The anatomy of a DQG certificate for chloroallene (H₂CCCHCl) with C2–C3 at 2.6 Å, (12e, 11o)

The model geometry is Cs, with these bond lengths in Å: C1–C2 1.29; C2–C3 1.29; C3–Cl 1.75; C1–H1, C1–H2 1.08; C3–H3 1.07. Angles: C1–C2–C3 180°, Cl–C3–C2 122°, H1–C1–C2 122°, H3–C3–C2 125°. Dihedrals: H1–C1–C3–Cl −90°, H3–C3–C1–H1 90°. From there C2–C3 is set to 2.6 Å, the pieces moving rigidly. H is the Coulomb Hamiltonian of 12 electrons in the 11 natural orbitals of a ¹A′ CASSCF/6-31G solution, with 13 inner orbitals (11 a′, 2 a″) kept full. This finite model is defined by its integrals in double precision, and its lower bounds say nothing about the continuum.

Orbitals (Cs labels; main atomic weights):
1 (a″): Cl 3p
2 (a′): σ(C1–C2); C1 2p 40%, C2 2s 35%
3 (a′): σ(C3–Cl); Cl 3p 59%, C3 2p 28%
4 (a′): π(C1–C2); C1 2p 52%, C2 2p 48%
5 (a′): σ(C2–C3); C3 2p 32%, C2 2p 31%, C2 2s 21%
6 (a″): π(C2–C3); C3 2p 50%, C2 2p 44%
7 (a″): π*(C2–C3); C2 2p 49%, C3 2p 44%
8 (a′): σ*(C2–C3); C3 2p 33%, C2 2p 24%, C2 2s 21%
9 (a′): π*(C1–C2); C2 2p 52%, C1 2p 48%
10 (a′): σ*(C3–Cl); C3 2p 46%, Cl 3p 35%
11 (a′): σ*(C1–C2); C2 2p 28%, C1 2p 26%, C1 2s 23%

The determinant Φ with occupations |22222200000⟩ lies at −574.2214 hartree. E is H's lowest singlet eigenvalue, in millihartree (mEh) from there, and −E will be called the correlation energy. Which spin and symmetry blocks of the D, Q and G conditions carry the lower bound, and which squares hold its slack?

Energy bounds are rounded outwards (lower ones down, upper ones up). The gaps and percentages that follow come from the printed numbers, except the channels' shares in Φ and Ψ, which are rounded to add up to 100%.

⟨H⟩ is linear in the one- and two-electron density matrices (the moments), so its minimum under conditions that every state obeys is a lower bound, here certified in interval arithmetic. The minimizing moments are called the optimum. With annihilators a, occupations n = a†a and their total N, ⟨B†B⟩ ≥ 0 for any linear combination B of monomials aa (D), a†a† (Q) or a†a (G). The moments are spin-invariant, and obey the sum rules ⟨X(N − 12)⟩ = ⟨XS_z⟩ = 0 for X = 1 or a†a. So the 12 electrons form 21 singlet and 45 triplet pairs, and the 10 holes 15 and 30. The singlet operators are P(p,q) = (a_p↑a_q↓ + a_q↑a_p↓)/√2, P(p,p) = a_p↑a_p↓ and C(p,q) = (a†_p↑a_q↑ + a†_p↓a_q↓)/√2, and the triplets are represented by R(p,q) = a_p↑a_q↑ and M(p,q) = a†_p↑a_q↓. Each condition thus splits into a singlet and a triplet channel, which are matrices with a row for each operator.

Full CI (30,744 ¹A′ functions) gives a state Ψ with the leading weights |22222200000⟩ 0.418, |22222020000⟩ 0.206, |22221111000⟩ 0.134, |22220202000⟩ 0.069, |22220022000⟩ 0.059, |22202200200⟩ 0.015 and occupations 1.995, 1.982, 1.963, 1.892, 1.553, 1.229, 0.749, 0.477, 0.108, 0.036, 0.016. With such a weight, Φ may lie well above the Hartree–Fock determinant, which would make relative gaps look smaller. Another singlet lies only about 35 mEh higher, so an optimum may resemble a mixture of states more than Ψ. Ψ proves E ≤ −360.3 and is numerically exact, so a lower bound's gap to that is its own slack. DQG gives E ≥ −399.7 in 5.1 s, a gap of 39.4 mEh, or 11% of the correlation energy.

The multipliers found write H − L = Σ w B†B, with L the bound and w ≥ 0 in mEh, up to the sum rules and the spin average. So in Φ the squares add up to −L = 399.7 mEh. These are the largest, with the leading terms of each normalized B (all such details are uncertified).
block | terms of B that annihilate Φ | its other terms | w | ⟨B†B⟩ in Φ | product
G singlet A′ | 0.40 C(11,11) − 0.38 C(10,10) + 0.29 C(5,8) + … | 0.39 C(2,2) − 0.33 C(3,3) + 0.25 C(4,4) + 0.22 C(7,6) − 0.22 C(1,1) + … | 1844 | 0.067 | 124
G singlet A′ | 0.72 C(2,11) + 0.37 C(4,9) + 0.23 C(5,11) + … | 0.17 C(9,4) − 0.15 C(5,5) − 0.10 C(7,6) − 0.10 C(6,6) − 0.09 C(8,5) + … | 1138 | 0.057 | 64.9
G singlet A′ | 0.77 C(3,10) − 0.19 C(1,7) + 0.17 C(1,6) + … | −0.17 C(1,1) − 0.15 C(7,6) + 0.14 C(6,6) + 0.14 C(5,5) − 0.14 C(3,3) + … | 867 | 0.055 | 47.7
Q singlet A′ | 0.70 P†(5,5) + 0.31 P†(3,3) − 0.27 P†(2,2) + … | 0.34 P†(8,8) + … | 158 | 0.12 | 19.0
That is 64% of the sum.

In Ψ they add up to the gap, and the bound would be exact if every B annihilated Ψ. These are the largest there.
block | terms of B that annihilate Φ | its other terms | w | ⟨B†B⟩ in Ψ | product
Q triplet A′ | 0.84 R†(5,8) + 0.38 R†(2,8) + 0.26 R†(2,11) + … | none above 0.01 | 73.2 | 0.034 | 2.49
G singlet A′ | 0.72 C(2,11) + 0.37 C(4,9) + 0.23 C(5,11) + … | 0.17 C(9,4) − 0.15 C(5,5) − 0.10 C(7,6) − 0.10 C(6,6) − 0.09 C(8,5) + … | 1138 | 0.0020 | 2.28
G triplet A′ | 0.63 M(2,2) − 0.47 M(2,5) − 0.35 M(9,9) + … | 0.06 M(9,4) − 0.02 M(8,5) + … | 287 | 0.0059 | 1.69
G triplet A′ | 0.90 M(2,11) + 0.17 M(11,11) + 0.17 M(8,11) + … | −0.07 M(11,2) − 0.06 M(9,4) + 0.05 M(7,6) − 0.02 M(11,5) − 0.01 M(8,2) + … | 728 | 0.0021 | 1.53
That is 20% of the sum.

Each channel's share of those two sums, over all its squares before rounding, and the bound without it:
channel | rows | in Φ | in Ψ | E ≥ without it | factor on the gap
D singlet | 66 | 10% | 10% | −413.7 | ×1.36
D triplet | 55 | < 1% | 4% | −400.5 | ×1.02
Q singlet | 66 | 15% | 12% | −421.2 | ×1.55
Q triplet | 55 | < 1% | 9% | −402.6 | ×1.07
G singlet | 121 | 69% | 41% | −3478 | ×79.1
G triplet | 121 | 6% | 24% | −416.1 | ×1.42

Without the G singlet, the optimum violates G, for example on orbitals 1 [Cl 3p], 6 [π(C2–C3)], 7 [π*(C2–C3)] and 9 [π*(C1–C2)]. Take B₁ = n₁↑, B₂ = n₉↓ and B₃ = a†₆↑a₇↑.
rounded mean of | Ψ | optimum
B₁†B₁ = n₁↑ | 0.997 | 0.501
B₂†B₂ = n₉↓ | 0.054 | 0.500
B₃†B₃ = (1−n₆↑)n₇↑ = n₇↑ − n₆↑n₇↑ | 0.319 | 0.269
B₁†B₂ = n₁↑n₉↓ | 0.054 | 0.497
B₁†B₃ = n₁↑a†₆↑a₇↑ | 0.000 | 0.285
B₂†B₃ = n₉↓a†₆↑a₇↑ | −0.001 | −0.248
For B = B₁ − B₂ − B₃, the last column gives ⟨B†B⟩ = 0.501 + 0.500 + 0.269 − 2×0.497 − 2×0.285 − 2×0.248 = −0.790, against 1.260 in Ψ.

Without the Q singlet, the optimum violates Q, for example on orbitals 5 [σ(C2–C3)] and 8 [σ*(C2–C3)]. Take B₁ = a†₈↑a†₈↓ and B₂ = a†₅↑a†₅↓.
rounded mean of | Ψ | optimum
B₁†B₁ = (1−n₈↑)(1−n₈↓) = 1 − n₈↑ − n₈↓ + n₈↑n₈↓ | 0.679 | 0.474
B₂†B₂ = (1−n₅↑)(1−n₅↓) = 1 − n₅↑ − n₅↓ + n₅↑n₅↓ | 0.142 | 0.041
B₁†B₂ = a₈↓a₈↑a†₅↑a†₅↓ = a†₅↑a†₅↓a₈↓a₈↑ | −0.305 | −0.272
In the last column the cross term's size exceeds the Cauchy–Schwarz limit √(0.474×0.041) = 0.139. For B = B₁ + 2B₂, ⟨B†B⟩ = 0.474 + 4×0.041 − 4×0.272 = −0.450, against 0.027 in Ψ.

Without the G triplet, the optimum violates G, for example on orbitals 5 [σ(C2–C3)] and 6 [π(C2–C3)]. Take B₁ = a†₆↑a₆↓ and B₂ = a†₅↑a₅↓.
rounded mean of | Ψ | optimum
B₁†B₁ = (1−n₆↑)n₆↓ = n₆↓ − n₆↑n₆↓ | 0.082 | 0.064
B₂†B₂ = (1−n₅↑)n₅↓ = n₅↓ − n₅↑n₅↓ | 0.081 | 0.040
B₁†B₂ = a†₆↓a₆↑a†₅↑a₅↓ = a†₅↑a†₆↓a₆↑a₅↓ | −0.061 | −0.079
In the last column the cross term's size exceeds the Cauchy–Schwarz limit √(0.064×0.040) = 0.051. For B = B₁ + B₂, ⟨B†B⟩ = 0.064 + 0.040 − 2×0.079 = −0.054, against 0.041 in Ψ.

Without the D singlet, the optimum violates D, for example on orbitals 6 [π(C2–C3)] and 7 [π*(C2–C3)]. Take B₁ = a₆↓a₆↑ and B₂ = a₇↓a₇↑.
rounded mean of | Ψ | optimum
B₁†B₁ = n₆↑n₆↓ | 0.532 | 0.480
B₂†B₂ = n₇↑n₇↓ | 0.291 | 0.138
B₁†B₂ = a†₆↑a†₆↓a₇↓a₇↑ | −0.389 | −0.342
In the last column the cross term's size exceeds the Cauchy–Schwarz limit √(0.480×0.138) = 0.257. For B = B₁ + 2B₂, ⟨B†B⟩ = 0.480 + 4×0.138 − 4×0.342 = −0.336, against 0.140 in Ψ.

Without the Q triplet, the optimum violates Q, for example on orbitals 5 [σ(C2–C3)] and 8 [σ*(C2–C3)]. For B = a†₅↑a†₈↑, B†B = (1−n₅↑)(1−n₈↑) = 1 − n₅↑ − n₈↑ + n₅↑n₈↑ has the mean 0.053 in Ψ, but −0.025 in that optimum.

Dropping a single symmetry block of G gives these lower bounds, and factors on the gap.
symmetry | rows | singlet | triplet
A′ | 73 | −3477 (×79.1) | −415.8 (×1.41)
A″ | 48 | −407.3 (×1.19) | −400.0 (×1.01)